Barta bounds for the 3sσ level of FHe¹⁰⁺ at R = 1.5

An electron in ℝ³ has H = −½Δ − 9/r_A − 2/r_B in atomic units, with A and B fixed 1.5 apart. With ξ = (r_A+r_B)/1.5 and η = (r_B−r_A)/1.5, 3sσ is f(ξ)g(η), where f has 2 nodes and g has no node. We enclose its energy E without any integral.

Bounds are rounded outwards (lower ones down, upper ones up). Gaps come from the printed bounds.

For E = −(8/9)p², 2r_Ar_B(H−E) acts on fg as the sum of
X = −(ξ²−1)∂² − 2ξ∂ + p²(ξ²−1) − 16.5ξ and Y = −(1−η²)∂² + 2η∂ + p²(1−η²) − 10.5η.
X's third eigenvalue α and Y's lowest β grow with p and cancel at 3sσ, so α + β ≥ 0 at some p proves E ≥ −(8/9)p². Barta's inequality, applied between the nodes, keeps them within the ranges of Xf/f and Yg/g for trial functions with the right numbers of nodes. These ratios have poles unless Xf and Yg vanish at the nodes.

From below, take p = 2.445, t = (ξ−1)/(ξ+1) in [0,1), and f = (ξ+1)^(2.38) e^(−2.445ξ)h(t). Then Xf/f has the term (4.89×3.38 − 16.5)ξ ≥ 0.0282, and the rest is −14.0182 − 5.6644t − [t(1−t)²h″ + (1 − 7.02t − 3.76t²)h′]/h. Put h = (t−0.066)(t−0.287)exp(∫v dt) with v ≈ 0.0042 + 0.0339t, which makes Xf vanish at 0.066 and 0.287. That makes the rest
4.6134 − 0.2452t + 0.5511t² − 0.0426t³ + 0.0020t⁴ − 0.0011t⁵,
whose turning and end values are 4.6134 at t = 0, 4.5857 at 0.23 and 4.8776 at 1. Adding the ξ term's 0.0282, α ≥ 4.613.
Put g = exp(∫v dη) with v = 3.19 − 0.24η. Then Yg/g = 5.9780 − 10.5η − 5.9780η² − (1−η²)(9.9361 − 1.5312η + 0.0576η²) + 2η(3.19 − 0.24η)
= −3.9581 − 2.5888η + 3.4205η² − 1.5312η³ + 0.0576η⁴,
whose turning and end values are 3.6400 at η = −1, −4.6060 at 0.67, −4.5957 at 0.92 and −4.6000 at 1. So β ≥ −4.607, α + β ≥ 0.006, and E ≥ −(8/9)(2.445)² ≥ −5.314. Here and below, coefficients are shown rounded, but each step and value uses the exact ones.

From above, take p = 2.38, and f = (ξ+1)^(2.46) e^(−2.38ξ)h(t). Then Xf/f has the term (4.76×3.46 − 16.5)ξ ≤ −0.0304, and the rest is −14.170 − 6.052t − [t(1−t)²h″ + (1 − 6.6t − 3.92t²)h′]/h. Put h = (t−0.069)(t−0.296)exp(∫v dt) with v ≈ 0.006 + 0.031t, which makes Xf vanish at 0.069 and 0.296. That makes the rest
3.695 − 0.275t + 0.497t² − 0.034t³ + 0.002t⁴ − 0.001t⁵,
whose turning and end values are 3.695 at t = 0, 3.657 at 0.28 and 3.884 at 1. Adding the ξ term's −0.0304, α ≤ 3.86.
Put g = exp(∫v dη) with v = 5.12 − 2.21η. Then Yg/g = 5.664 − 10.5η − 5.664η² − (1−η²)(24.004 − 22.630η + 4.884η²) + 2η(5.12 − 2.21η)
= −18.34 + 22.370η + 9.036η² − 22.630η³ + 4.884η⁴,
whose turning and end values are −4.160 at η = −1, −24.324 at −0.44, −4.141 at 0.86 and −4.680 at 1. So β ≤ −4.14, α + β ≤ −0.28, and E ≤ −(8/9)(2.38)² ≤ −5.03.

At p = 2.445, α's floor 4.613 becomes 0.34 with the node 0.066 at 0.056, −47.31 with the node 0.066 at 0.076, −23.91 with the node 0.287 at 0.277 and 2.87 with the node 0.287 at 0.297. At p = 2.445, β's floor −4.607 becomes −10.98 without the coefficient 3.19 and −5.21 without the coefficient −0.24. Without (ξ+1)^(2.38), Xf/f would fall like −11.61ξ and give no bound.

Tuning p, the nodes and the polynomials in the two exponents, of the listed degrees in t and η, gives these bounds on E. It starts from a fit to the finite-difference results below. The slack is how far the floors lie under α and β at the true p.
degrees | lower | upper | gap/(−E) | slack under α, β | time
2, 0 | −7.14 | −2.34 | 91% | 8×10⁻⁶, 6 | 0.2 s
2, 1 | −5.32 | −4.16 | 22% | 8×10⁻⁶, 0.07 | 90 ms
3, 2 | −5.30 | −5.16 | 2.6% | <10⁻⁶, 0.01 | 0.1 s
3, 3 | −5.298 | −5.277 | 0.40% | <10⁻⁶, 0.002 | 0.1 s
4, 4 | −5.2972 | −5.2939 | 0.062% | <10⁻⁶, 0.0005 | 0.1 s
5, 6 | −5.29706 | −5.29683 | 0.0043% | <10⁻⁶, 0.0002 | 0.2 s
6, 8 | −5.297024 | −5.297002 | 0.00042% | <10⁻⁶, 2×10⁻⁵ | 0.2 s

Finite differences, uncertified, give E ≈ −5.29702 and α = −β ≈ 4.597, with f vanishing at t ≈ 0.066 and 0.287. At degree 2, the best Yg/g touches its floor at 0.70 (weight 0.54) and 1.00 (weight 0.46), the weights being the Lagrange multipliers of the search for the highest floor. As a distribution these have ⟨η⟩ = 0.84 and ⟨η²⟩ = 0.72, against the true 0.84 and 0.72.